Band minimum with Rashba spin–orbit coupling, in a rectangular lattice with plane group p2mg

A spin-½ particle in the infinite plane has H = p² + 0.8 p₁σy − 0.8 p₂σx + V, where p₁ and p₂ are the components of −i∇ along ∇x and across it (on the side of ∇y), and

V = −C₁ + 0.6 C₂
C₁ = sin x sin y
C₂ = sin x sin 2y

The coordinates are the phases bᵢ·r of the cell's reciprocal basis, so ∇² = ∂x² + 1.5∂y², with energies in units of ħ²b₁²/2m. Reciprocal vectors G = (h, j) have integer entries, and |G|² = h² + 1.5j². Bound its least energy E₁ over all Bloch vectors.

Bounds are rounded outwards (lower ones down, upper ones up), and squared distances are rounded up. Percentages come from the printed numbers.

Term by term V ≥ −(1×1 + 0.6×1) = −1.6, and subdividing the cell proves V ≥ v = −1.39. First bound E₀, the least energy of p² + V, whose eigenfunction is positive and so fully symmetric.

function | t = p² | mean square
f₁ = 1 | 0 | 1
f₂ = cos y | 1.5 | 1/2
f₃ = sin x sin y | 2.5 | 1/4
f₄ = cos 2x | 4 | 1/2
f₅ = cos 2x cos y | 5.5 | 1/4
f₆ = cos 2y | 6 | 1/2
f₇ = sin x sin 2y | 7 | 1/4
f₈ = cos 2x cos 2y | 10 | 1/4
f₉ = cos 3y | 13.5 | 1/2
f₁₀ = cos 2x cos 3y | 17.5 | 1/4

C₁f₁ = f₃
C₂f₁ = f₇
Vf₁ = −f₃ + 0.6 f₇
C₁f₃ = (1/4) f₁ − (1/4) f₄ − (1/4) f₆ + (1/4) f₈
C₂f₃ = (1/4) f₂ − (1/4) f₅ − (1/4) f₉ + (1/4) f₁₀
Vf₃ = −0.25 f₁ + 0.15 f₂ + 0.25 f₄ − 0.15 f₅ + 0.25 f₆ − 0.25 f₈ − 0.15 f₉ + 0.15 f₁₀

Orthogonal to f₁ and f₃, p² + V ≥ t + v ≥ 1.5 − 1.39 = 0.11. So E = −0.123 is a lower bound if the Schur complement of p² + V − E on f₁ and f₃ is nonnegative. Each other function lowers that by at most the product of its couplings over t + v − E, which leaves [[a, b], [b, c]], with
a = 0.123 − 0.09/5.733 ≥ 0.1073
c = 0.65575 − 0.01125/0.233 − 0.03125/2.733 − 0.005625/4.233 − 0.03125/4.733 − 0.015625/8.733 − 0.01125/12.233 − 0.005625/16.233 ≥ 0.585
b = −0.25
As a > 0 and ac ≥ b², E₀ ≥ −0.123. From above, f₁ + u f₃ has energy (−0.5 u + 0.625 u²)/(1 + 0.25 u²), and u = 0.39 gives E₀ ≤ −0.096. More functions give −0.1135 ≤ E₀ ≤ −0.1134.

Without V the least energy is min [p² − 0.8 |p|] = −0.16, so E₁ ≥ −1.550. Multiplying the minimizing spinor plane wave by that eigenfunction gives E₁ ≤ E₀ − 0.16 ≤ −0.273. Completing squares, H = (p₁ + 0.4σy)² + (p₂ − 0.4σx)² − 0.32 + V. A gauge field, even a matrix one, can't bring the kinetic energy below that of the spinor's modulus, so this diamagnetic inequality gives E₁ ≥ E₀ − 0.32 ≥ −0.434. Or give a share s of p² to the spin terms and the rest to V, and add the two parts' least energies. These rows include the best of s = 0.1, 0.2, …, 0.9:

s | spin part ≥ | lattice part ≥ | E₁ ≥
0.3 | −0.534 | −0.163 | −0.697
0.5 | −0.320 | −0.227 | −0.547
0.7 | −0.229 | −0.364 | −0.593

V's symmetries, with the spin turned to match, and time reversal leave 1/4 of the zone, a quadrilateral with corners Γ = (0, 0), X = (1/2, 0), Y = (0, 1/2) and S = (1/2, 1/2). Keep 142 spinor waves, and use H ≥ p² − 0.8 |p| − 1.39 on the rest, with |p| ≥ |G| − max |k|, in a Schur complement at energy 0.7, to get a lower matrix. Cut the domain into cells, and let μ be the lower matrix's least eigenvalue at k, which is at most the lowest band there. For any point c, μ − |k − c|² is concave in k, so its least value at the corners bounds the whole cell. With rounded entries, eight triangles give E₁ ≥ −0.319:

corners | μ there | c | squared distance to c | least difference
Γ, Y, (1/4, 1/4) | −0.148, −0.260, −0.287 | (0.1, 0.32) | 0.164, 0.059, 0.030 | −0.319
Γ, (1/4, 0), (1/4, 1/4) | −0.148, −0.272, −0.287 | (0.25, 0.14) | 0.092, 0.030, 0.019 | −0.306
(1/4, 0), (3/8, 1/8), (1/4, 1/4) | −0.272, −0.292, −0.287 | (0.27, 0.14) | 0.030, 0.012, 0.019 | −0.306
(1/4, 0), X, (3/8, 1/8) | −0.272, −0.288, −0.292 | (0.41, 0.05) | 0.030, 0.012, 0.010 | −0.302
(1/4, 1/4), Y, S | −0.287, −0.260, −0.170 | (0.16, 0.36) | 0.027, 0.055, 0.145 | −0.315
(1/4, 1/4), (3/8, 1/8), (1/2, 1/4) | −0.287, −0.292, −0.261 | (0.32, 0.18) | 0.013, 0.008, 0.040 | −0.301
(1/4, 1/4), (1/2, 1/4), S | −0.287, −0.261, −0.170 | (0.32, 0.25) | 0.005, 0.033, 0.127 | −0.297
(3/8, 1/8), X, (1/2, 1/4) | −0.292, −0.288, −0.261 | (0.46, 0.09) | 0.010, 0.014, 0.040 | −0.302

Ritz's value at about (0.410, 0), found by the bisection below, gives E₁ ≤ −0.293949. The slack is the distance to the best upper bound, as a share of E₀ − E₁ ≈ 0.181. Now bisect the worst cell repeatedly, each half keeping its parent's bound if that is better. Here the corner values and distances aren't rounded.

method | E₁ ≥ | slack | time
diamagnetic | −0.434 | 77% | –
sharing, s = 0.5 | −0.547 | 140% | –
two triangles | −0.344 | 28% | 38 ms
eight triangles | −0.317 | 13% | 0.2 s
30 triangles | −0.2959 | 1.1% | 0.96 s
120 triangles | −0.293955 | 0.0033% | 4.2 s

So −0.293955 ≤ E₁ ≤ −0.293949. At Γ the band is at least −0.148, so the minimum isn't there. The spin terms gain between 1.12 and 1.13 times what they do without V. At other couplings:

spin–orbit terms times | E₀ − E₁ | without V | a near-best k
0.5 | [0.044, 0.045] | 0.040 | (0.20, 0)
1 | [0.180, 0.181] | 0.160 | (0.41, 0)
1.5 | [0.420, 0.421] | 0.360 | (0.14, 0.50)